Weighted clusters for the spin-1/2 XXZ model in a field on a bond-depleted face-centred cubic lattice, J = (1, 0.3), Δ = 0.5, h = 0.8

Spins 1/2 sit on an infinite face-centred cubic lattice with 1/3 of its bonds removed. Its 3D cell has three sites (A1 to A3), and A2(0,−1,0) is A2 shifted by (0,−1,0) cells. Each cell's twelve bonds form two symmetry classes:
class 1, J₁ = 1: A1–A2, A1–A2(0,−1,0), A1–A3(−1,0,1), A1–A3(0,−1,1), A2–A3, A2–A3(−1,0,0) (making a connected net)
class 2, J₂ = 0.3: A1–A1(0,1,0), A1–A1(1,−1,0), A2–A2(1,0,0), A2–A2(0,1,0), A3–A3(1,0,0), A3–A3(1,−1,0) (making sheets)
H = Σ J (SˣᵢSˣⱼ + SʸᵢSʸⱼ + Δ SᶻᵢSᶻⱼ) − h Σ Sᶻᵢ counts each bond once, with Δ = 0.5, h = 0.8 and ħ = 1. Bound the ground-state energy per site, e.

Bounds are rounded outwards (lower ones down, upper ones up). Gaps and percentages come from the printed numbers.

Let t₁, t₂ be the means of ⟨SˣSˣ + SʸSʸ⟩ over each class, z₁, z₂ those of ⟨SᶻSᶻ⟩ over each class and m that of ⟨Sᶻ⟩ over the sites. Then e = 2t₁ + 0.6 t₂ + z₁ + 0.3 z₂ − 0.8 m. Let each bond take the field (2/13)|J| from each end. One bond splits by its total Sᶻ, with levels −0.625, 0.375, −3/104, 29/104 in class 1; −0.1875, 0.1125, −9/1040, 87/1040 in class 2. Term by term, e ≥ −2 × 0.625 − 2 × 0.1875 = −1.6250.

Any state bounds e from above. These repeat a unit along the given cell vectors, perhaps with commuting or disjoint gates on top, so that interval arithmetic can evaluate them on the infinite lattice.
optimized unit | repeated by | e ≤
twelve unentangled spins | (1,0,0) (1,−2,1) (1,−2,−1) | −0.4114
six spins with 24 commuting gates exp(−iθSᶻSᶻ), one a bond, in local axes | (1,0,0) (0,1,0) (0,0,2) | −0.5028
one 6-site cluster | (1,0,0) (0,1,0) (0,0,2) | −0.4607
one 6-site cluster joined by one 4-site and one 2-site gate | (1,0,0) (0,1,0) (0,0,2) | −0.4929

For Anderson's cluster bound, spread one cell's total couplings, 6 for t₁, 1.8 for t₂, 3 for z₁, 0.9 for z₂ and −2.4 for m, over the matching terms in a cluster, to make an operator W. Averaged over its symmetry copies, ⟨W⟩ = 3e in the ground state, so e ≥ λ/3 for its lowest eigenvalue λ. The weights can be tuned, and other terms added with weights that cancel over equivalent places, since neither changes that average. These are six of 50 clusters tried with tuned weights, each the best trade-off of bound and simplicity in its size range, except V, picked as a weaker contrast:
I, A1 with four of its eight neighbours: A1, A2(0,−1,0), A3(−1,0,1), A2, A3(0,−1,1)
II, A1 with six of its eight neighbours: A1, A1(0,−1,0), A1(−1,1,0), A2(0,−1,0), A3(−1,0,1), A2, A3(0,−1,1)
III, A1 with its eight neighbours: A1, A1(0,−1,0), A1(−1,1,0), A2(0,−1,0), A3(−1,0,1), A2, A3(0,−1,1), A1(0,1,0), A1(1,−1,0)
IV, A1 with its eight neighbours and three further sites: A1, A1(0,1,0), A1(1,−1,0), A1(1,0,0), A2, A3(0,−1,1), A2(0,−1,0), A3(−1,0,1), A1(0,−1,0), A1(−1,1,0), A2(−1,0,0), A3(−1,−1,1)
V, a class-2 square with eight of its 20 neighbours: A1, A1(0,1,0), A1(1,0,0), A1(1,−1,0), A2, A3(0,−1,1), A2(0,−1,0), A3(−1,0,1), A3(0,0,1), A2(1,−1,0), A2(0,1,0), A3(1,−2,1)
VI, A1 with its eight neighbours and five further sites: A1, A1(0,−1,0), A1(−1,1,0), A1(−1,0,0), A2(0,−1,0), A3(−1,0,1), A2, A3(0,−1,1), A1(0,1,0), A1(1,−1,0), A2(−1,0,0), A3(−1,−1,1), A2(−1,1,0), A3(0,−2,1)

The table has certified lower bounds on e, with the number of free weights in brackets. The gap is from a row's best bound to the best trial state's energy, relative to that energy's magnitude, 0.5028.
cluster | sites | bonds by class | equal weights | tuned weights | added pair terms | added three-site terms | gap | seconds
I | 5 | 4+2 | −0.7383 | −0.5911 (4) | none free | none free | 18% | 0.2
II | 7 | 6+4 | −0.7662 | −0.5780 (9) | none free | −0.5770 (13) | 15% | 0.6
III | 9 | 8+6 | −0.7500 | −0.5742 (14) | −0.5742 (18) | −0.5721 (34) | 14% | 2
IV | 12 | 10+10 | −0.8035 | −0.5739 (22) | −0.5727 (46) | −0.5690 (172)* | 13% | 60
V | 12 | 12+10 | −0.7228 | −0.5762 (24) | −0.5748 (40) | −0.5707 (131) | 14% | 57
VI | 14 | 14+12 | −0.7126 | −0.5731 (29) | −0.5711 (65) | not run | 14% | 82
A * marks a search that stopped early. On IV, tuned weights close 76% of the gap from −0.8035, added pair terms 0.40% and added three-site terms 1.2%.

Number the sites of II from 1 to 7. Each row's terms share its weight evenly.
for | terms | equal weight | mean in a ground state of that W | tuned weight
t₁ | 1–4, 1–5 | 2 | −0.034 | 3.069
t₁ | 1–6, 1–7 | 2 | −0.337 | 2.747
t₁ | 2–4, 3–5 | 2 | −0.492 | 0.184
t₂ | 1–2, 1–3 | 0.9 | 0.029 | 0.268
t₂ | 4–6, 5–7 | 0.9 | −0.025 | 1.532
z₁ | 1–4, 1–5 | 1 | −0.013 | 1.369
z₁ | 1–6, 1–7 | 1 | −0.145 | 1.474
z₁ | 2–4, 3–5 | 1 | −0.245 | 0.157
z₂ | 1–2, 1–3 | 0.45 | 0.010 | 0.306
z₂ | 4–6, 5–7 | 0.45 | −0.012 | 0.594
m | 1 | −12/35 | −0.091 | −1.394
m | 2, 3 | −24/35 | 0.018 | −0.064
m | 4, 5 | −24/35 | −0.013 | −0.488
m | 6, 7 | −24/35 | 0.290 | −0.454
Equal weights let t₁ be −0.492 on 2–4 but −0.034 on the equivalent 1–4. Tuning gives these two terms the weights 0.092 and 1.5, and both means become −0.225 in a mixture of the tuned W's lowest states. For total Sᶻ = 1/2, 3/2, 5/2, 7/2, W's lowest levels are −1.7337, −1.7338, −1.7338, −0.2250, and no other sector goes below the least of them. With these rounded weights, interval Cholesky factorization proves W ≥ −1.7339, so e ≥ −0.5780.

The best lower bound is the table's entry for IV with added three-site terms, whose certificate isn't printed. So −0.5690 ≤ e ≤ −0.5028, which is 0.0914 to 0.1576 below the unentangled state's −0.4114.
uncertified mean | optimum of cluster IV | best trial state | difference × coefficient in e
t₁ | −0.2311 | −0.2466 | −0.0310
t₂ | 0.0794 | 0.1861 | 0.0640
z₁ | −0.0671 | −0.0432 | 0.0239
z₂ | 0.0179 | 0.0173 | −0.0002
m | 0.1156 | 0.1041 | 0.0092
The last column adds up to 0.0659, which differs from cluster IV's gap of 0.0662 owing to rounding.

Retuning cluster IV, without added terms, at other values of h gives these bounds, beside some of its uncertified means:
h | e ≥ | m
0.2 | −0.5268 | 0.04
0.4 | −0.5372 | 0.07
0.6 | −0.5529 | 0.09
1 | −0.6008 | 0.15
1.2 | −0.6335 | 0.18
1.6 | −0.7138 | 0.22
Used as a trial state at another h, the original ground state has energy e + (−m)(h − 0.8), which can't be below that row's bound. Since e ≤ −0.5028, h = 1.6 gives m ≤ (−0.7138 + 0.5028)/(−0.8) ≤ 0.264 and h = 0.2 gives m ≥ (−0.5268 + 0.5028)/0.6 ≥ −0.040.